H₂⁺ in a hard spheroid

Let r₁ and r₂ be the distances from z = −1.5 and z = 1.5 on the axis. An electron is kept to r₁ + r₂ < 4.5, with ψ = 0 on the boundary and H = −½∇² − 1/r₁ − 1/r₂, in atomic units. Enclose E, the lowest level with L_z = 2, in the 3D continuum.

Bounds are rounded outwards (lower ones down, upper ones up), as are the least and greatest ratios before they are added. Gaps come from the printed numbers.

Removing the wall and merging the charges gives E ≥ −2/9.

With ξ, η = (r₁ ± r₂)/3 and ψ = (x + iy)² f(ξ)g(η), 2r₁r₂(H − ε)ψ/ψ = α(ξ) + β(η), where
  αf = (1 − ξ²)f″ − 6ξf′ − (4.5εξ² + 6ξ)f,
  βg = (η² − 1)g″ + 6ηg′ + 4.5εη²g.
For positive f and g that vanish at the wall, min α + min β ≥ 0 proves E ≥ ε, and max α + max β ≤ 0 proves E ≤ ε, since (H − ε)ψ/ψ then has one sign (Barta). Put ξ = 1 + ½t in f and η = 1 − 2t in g, with derivatives in t from now on. When a quotient's numerator and denominator are expanded in t^j(1 − t)^(n − j), it is a weighted mean of the ratios of their coefficients.

At ε = 4:
  αf = −(4t + t²)f″ − (12 + 6t)f′ − (24 + 21t + 4.5t²)f, and a finite α needs f″(1) = −(18/5)f′(1),
  f = (1 − t)(19 − 19t + 5t²) = 19 − 38t + 24t² − 5t³,
  α = (−27t + 73.5t² − 19.5t³ − 22.5t⁴)/(19 − 19t + 5t²),
  with ratios 0/19 ≈ 0.000, −27/57 ≈ −0.474, −7.5/62 ≈ −0.121, 46.5/29 ≈ 1.603, 4.5/5 ≈ 0.900.
  βg = −(t − t²)g″ − (3 − 6t)g′ + (18 − 72t + 72t²)g,
  g = 1 + 5t + t² − 7t³ − 4t⁴ + 3t⁵ + 4t⁶ − 2t⁷,
  β = (3 + 40t − 151t² + 90t³ + 255t⁴ − 204t⁵ − 42t⁶ − 276t⁷ + 432t⁸ − 144t⁹)/(1 + 5t + t² − 7t³ − 4t⁴ + 3t⁵ + 4t⁶ − 2t⁷),
  with ratios 3/1 ≈ 3.000, 67/14 ≈ 4.786, 277/77 ≈ 3.597, 405/224 ≈ 1.808, 242/381 ≈ 0.635, 314/389 ≈ 0.807, 699/235 ≈ 2.974, 331/80 ≈ 4.138, 43/14 ≈ 3.071, 3/1 ≈ 3.000.
Since −0.48 + 0.63 > 0, E ≥ 4.

At ε = 4.7:
  αf = −(4t + t²)f″ − (12 + 6t)f′ − (27.15 + 24.15t + 5.2875t²)f,
  f = (1 − t)(37 − 35t + 7t² + t³) = 37 − 72t + 42t² − 6t³ − t⁴,
  α = (−140.55 + 8.7t + 183.5625t² − 47.1375t³ − 61.1625t⁴ − 5.2875t⁵)/(37 − 35t + 7t² + t³),
  with ratios −140.55/37 ≈ −3.799, −694.05/150 ≈ −4.627, −1187.1375/237 ≈ −5.009, −849.75/182 ≈ −4.669, −272.7/68 ≈ −4.010, −61.875/10 ≈ −6.188.
  βg = −(t − t²)g″ − (3 − 6t)g′ + (21.15 − 84.6t + 84.6t²)g,
  g = 1 + 6t + 8t² − 15t³ − 25t⁴ + 39t⁵ − 13t⁶,
  β = (3.15 + 14.3t + 83.2t² − 246.45t³ − 847.95t⁴ + 4244.85t⁵ − 6547.35t⁶ + 4399.2t⁷ − 1099.8t⁸)/(1 + 6t + 8t² − 15t³ − 25t⁴ + 39t⁵ − 13t⁶),
  with ratios 3.15/1 ≈ 3.150, 39.5/14 ≈ 2.821, 271.5/78 ≈ 3.481, 729.45/215 ≈ 3.393, −111.2/300 ≈ −0.371, 729.45/215 ≈ 3.393, 271.5/78 ≈ 3.481, 39.5/14 ≈ 2.821, 3.15/1 ≈ 3.150.
Since −3.79 + 3.49 < 0, E ≤ 4.7.

Polynomials fitted to flatten α and β do better, and are checked exactly. Numerical solutions guide the fits and each ε. The ranges are taken at ε ≈ E, and gaps are relative to the rise 4.57 above the free level for charge 2.
degree | range of α | range of β | lower | upper | relative gap | seconds
2 | 33 | 5.4 | 2.8 | 9.8 | 1.5 | 0.2
3 | 0.76 | 5.4 | 3.9 | 5.9 | 0.44 | 0.2
4 | 0.66 | 0.72 | 4.24 | 4.50 | 0.057 | 0.2
6 | 0.0036 | 0.053 | 4.3455 | 4.3549 | 0.0021 | 0.2
8 | 1.1e-5 | 0.0025 | 4.34969 | 4.35011 | 9.2e-5 | 0.2
11 | 1.7e-9 | 7.9e-5 | 4.349890 | 4.349904 | 3.1e-6 | 0.2
15 | 6.7e-14 | 3.4e-8 | 4.3498969646 | 4.3498969703 | 1.2e-9 | 0.3
α and β approach the separation constants −2.253 and 2.253 (uncertified).

Scaling the wall and both foci together:
focus's z | lower | upper
1.05 | 9.591369 | 9.591370
1.35 | 5.514331 | 5.514332
1.5 | 4.349896 | 4.349897
2.1 | 1.980682 | 1.980683